A lower bound from overlapping impurity models for an acyclic C₁₄H₁₆ hydrocarbon in the Hubbard model

The molecule is C₁₄H₁₆, with the SMILES C=CC=CC=CC=CC=CC(=C)C=C. Its 14 carbons, numbered in that order, have one π orbital each, and the 13 bonds are 1–2–…–12, 13–14 and 11–13. The Hamiltonian is H = −t Σ hᵢⱼ + U Σ nᵢ↑nᵢ↓, where hᵢⱼ = Σσ (c†ᵢσ cⱼσ + h.c.) hops along a bond. Here t = 1 and U = 2, so energies are in units of t.

We bound E₀, the lowest energy of this finite lattice model with 14 π electrons, by writing H as small impurity models plus free electrons.

Bounds are rounded outwards (lower ones down, upper ones up). Gaps and their percentages come from the printed numbers.

The Hückel levels are ±2.017, ±1.873, ±1.618, ±1.264, ±0.877, ±0.618 and ±0.239, so 14 free electrons close a shell below a gap of 0.478. The best determinant found, which breaks spin symmetry with |n↑ − n↓| up to 0.63, gives −10.187 and a matrix-product state of bond dimension 320 gives E₀ ≤ −11.205. The difference, 1.018, serves as the correlation energy.

Let P be the spin-summed density matrix of free electrons at a temperature τ. For τ = 0.5, the best of seven tried for single atoms, the chemical potential is 0.00 and the occupations, each rounded from its full value, are 1.97, 1.95, 1.92, 1.85, 1.71, 1.55, 1.23, 0.77, 0.45, 0.29, 0.15, 0.08, 0.05 and 0.03. In P, atom i is tied to just one other orbital, its bath fᵢ ∝ Σ Pᵢⱼcⱼ over j ≠ i. Since 2n↑n↓ = (n − 1)² + (n − 1), we take from H, for each atom, the two-orbital piece (nᵢ − 1)² − vΣσ(c†ᵢσfᵢσ + h.c.), with fᵢ normalized. What remains has no interaction, and the lowest energies of all the parts add up to a lower bound, although the fᵢ overlap. A piece's lowest energy is 0.5 − √(0.25 + 4v²). Below, fᵢ is row i of 100P, rounded and without its smallest entries; v is tuned; and the slack is the piece's mean in the trial state less its bound.

atom | fᵢ ∝ | v | energy ≥ | slack
1 | 65c₂ − 12c₄ + 3c₆ | 0.32 | −0.3122 | 0.058
2 | 65c₁ + 54c₃ − 9c₅ | 0.62 | −0.8371 | 0.052
3 | 56c₄ + 54c₂ − 10c₆ | 0.4 | −0.4434 | 0.100
4 | 56c₃ + 56c₅ − 12c₁ − 9c₇ | 0.49 | −0.6002 | 0.072
5 | 56c₄ + 56c₆ − 9c₂ − 9c₈ | 0.45 | −0.5296 | 0.094
6 | 56c₅ + 56c₇ − 10c₃ − 9c₉ + 3c₁ | 0.48 | −0.5825 | 0.081
7 | 56c₆ + 56c₈ − 10c₁₀ − 9c₄ | 0.5 | −0.6181 | 0.086
8 | 56c₇ + 55c₉ − 9c₅ − 8c₁₁ | 0.46 | −0.5471 | 0.095
9 | 58c₁₀ + 55c₈ − 10c₁₂ − 9c₆ − 7c₁₃ | 0.54 | −0.6902 | 0.071
10 | 58c₉ + 48c₁₁ − 10c₇ − 9c₁₄ | 0.42 | −0.4776 | 0.095
11 | 58c₁₂ + 48c₁₀ + 46c₁₃ − 8c₈ | 0.66 | −0.9116 | 0.074
12 | 58c₁₁ − 12c₁₄ − 10c₉ | 0.26 | −0.2214 | 0.077
13 | 67c₁₄ + 46c₁₁ − 7c₉ | 0.57 | −0.7449 | 0.044
14 | 67c₁₃ − 12c₁₂ − 9c₁₀ | 0.4 | −0.4434 | 0.029

The 14 pieces add up to at least −7.9593. H's one-body matrix less theirs has eigenvalues e = ±0.842, ±0.705, ±0.454, ±0.213, ±0.044, ±0.004 and ±0.001, and the remainder is Σ e(n − 1) over those orbitals. With 14 electrons Σ e(n − 1) is at least −4.527, so E₀ ≥ −4.527 − 7.9593 = −12.4863. The 14 pieces' slacks add up to 1.028, which is 80% of the 1.2813 between this and the upper bound. The pieces take so much hopping that the gap at the Fermi level shrinks from 0.478 to almost nothing in the remainder.

With P unrounded, τ sets how far the baths reach. A piece can also be a bond with its baths (orthogonalized to it and each other), any one-body terms and tuned shares of U. Each bound is found and verified in about 0.2 s for atoms and 0.8 s for bonds, and gaps are shares of the correlation energy.

τ | neighbours' share of Σ Pᵢⱼ², i ≠ j | E₀ ≥ from 14 atoms | gap | E₀ ≥ from 13 bonds | gap
0.1 | 86% | −13.233 | 199% | −11.866 | 65%
0.2 | 91% | −12.843 | 161% | −11.892 | 67%
0.3 | 94% | −12.619 | 139% | −11.814 | 60%
0.5 | 97% | −12.496 | 127% | −11.637 | 42%
0.7 | 99% | −12.567 | 134% | −11.584 | 37%
1 | 99.6% | −12.721 | 149% | −11.640 | 43%
2 | >99.9% | −12.944 | 171% | −11.740 | 53%

At τ = 0.7, the 13 connected triples with their baths (up to six orbitals, 35 s) give E₀ ≥ −11.407, a gap of 20%. Without baths, the bounds and gaps are −17.012 (570%) for atoms, −14.903 (363%) for bonds, −12.656 (143%) for triples and −11.739 (52%) for connected sets of four. At best, −11.407 ≤ E₀ ≤ −11.205. At other U, the best of those temperatures give:

U | best determinant | E₀ ≤ | τ | E₀ ≥ from atoms | gap | τ | E₀ ≥ from bonds | gap
0.5 | −15.261 | −15.336 | 0.2 | −15.572 | 315% | 0.1 | −15.399 | 84%
1 | −13.511 | −13.809 | 0.3 | −14.414 | 203% | 0.1 | −13.997 | 63%
4 | −6.095 | −7.641 | 2 | −9.536 | 123% | 1 | −8.102 | 30%
8 | −3.199 | −4.370 | 2 | −5.994 | 139% | 2 | −4.710 | 29%